Stretching zero-point energy of HSI

Consider the 2 bonds of HSI, leaving out all other motion: 1 is S–I (2.412 Å, a = 1.4 Å⁻¹); 2 is S–H (1.343 Å, a = 1.75 Å⁻¹). With Δrᵢ a bond's extension and aᵢ its Morse parameter, let xᵢ = aᵢΔrᵢ ∈ ℝ, pᵢ = −i∂/∂xᵢ and yᵢ = 1 − exp(−xᵢ). Wilson's kinetic matrix and B3LYP/def2-TZVPP force constants, rounded and without couplings under 0.4%, give symmetric matrices g and f. In cm⁻¹, H = p·gp + y·fy, with

p·gp = 1.29p₁² + 52.8p₂² − 0.24p₁p₂,
y·fy = 25400y₁² + 33900y₂² − 270y₁y₂.

Bound its lowest eigenvalue E. All claims are about this model, not about experiment.

Bounds, including any figure marked "at least" or "at most", are rounded outwards (lower ones down, upper ones up); within lower bounds, ε and d·η/2 are rounded up, and the bonds' energies down, while the full N is shrunk slightly. The percentages below come from the printed numbers.

Uncoupled, each bond would be a Morse oscillator with energy √(gᵢᵢfᵢᵢ) − gᵢᵢ/4, in all 180.69131 + 1324.67892 = 1505.37023. Since |2gᵢⱼpᵢpⱼ| ≤ ε(gᵢᵢpᵢ² + gⱼⱼpⱼ²) for ε = |gᵢⱼ|/√(gᵢᵢgⱼⱼ), and likewise for f, paying for the cross terms leaves the shares (0.985, 0.985) of the gᵢᵢ and (0.995, 0.995) of the fᵢᵢ. So E ≥ 178.88 + 1311.48 = 1490.36, and with one quantum in bond 1 the next level is at least 1846.22.

Completing a square with any vector field F(x) gives p·gp ≥ div F − F·g⁻¹F. Take F = N(y − η) for a matrix N with diagonal d, so that div F = Σdᵢ(1 − yᵢ), and put η = f⁻¹d/2. What remains is a quadratic form, and

E ≥ tr N − d·η/2 whenever f − Nᵀg⁻¹N ⪰ 0.

For N = diag(176.3, 1333.1) that matrix has the pivots 1300, 2.76, and E ≥ 1509.4 − 13.44. The choice N = √(gf) makes the matrix vanish. Its trace is half the sum of the harmonic frequencies 362.0, 2675.8, which before their rounding is at least 1518.884853. It has d = (181.01, 1337.88) and η = (0.00367, 0.0197), whose unrounded values give d·η/2 ≤ 13.541728. A rounded version that passes the test exactly is N = [181, −2.79; −6.7, 1337.86], which gives 1505.318.

From above, take the product of exp(−bᵢ(1 − mᵢ)xᵢ + bᵢyᵢ), with b = (140.3, 25.34) and means ⟨y⟩ = m = (0.00367, 0.0197). Its energy is 745.95856 (kinetic) + 745.91364 (variances) + 13.47884 (m·fm). Ritz's method multiplies it by polynomials in y. Each distance below is to the best opposite bound, 1505.343137 or 1505.343138, relative to the anharmonic correction 13.541728.

method | bound | distance | time
N diagonal | ≥ 1495.96 | 69% | 10 ms
N full (4 entries) | ≥ 1505.343125 | 9.6×10⁻⁵% | 2 ms
degree 0 (1 function) | ≤ 1505.3511 | 0.059% | 10 ms
degree 2 (6 functions) | ≤ 1505.34327 | 0.00098% | 10 ms
degree 4 (15 functions) | ≤ 1505.343139 | 1.5×10⁻⁵% | 10 ms
degree 6 (28 functions) | ≤ 1505.343138 | 7.4×10⁻⁶% | 10 ms

Temple's inequality, with the variance 2.343×10⁻⁵ at degree 6 and the next level's bound 1846.22, gives E ≥ 1505.343137. That beats the full N. So 1505.343137 ≤ E ≤ 1505.343138 for HSI, and the uncoupled value is too high by at least 0.027.

Relative to the diagonal, bonds 1 and 2 are coupled by −0.015 in g and −0.005 in f, and their y's have correlation −0.003 in the Ritz state. Ignoring it costs at most 9.4 from below (N diagonal) and at most 0.0080 from above (a product).

For other masses, recalculate the full N, and the Ritz value at degree 6 with b and m adapted to the new g. A deuteron on bond 2 makes g₂₂ = 27.21 and 1134.2829 ≤ E ≤ 1134.2830.

Gaps and ratios use the printed bounds unless stated. Intermediate decimals and uncertified values are each rounded from full precision. The final lower bound is from Temple's inequality. The rounded N that is printed proves less.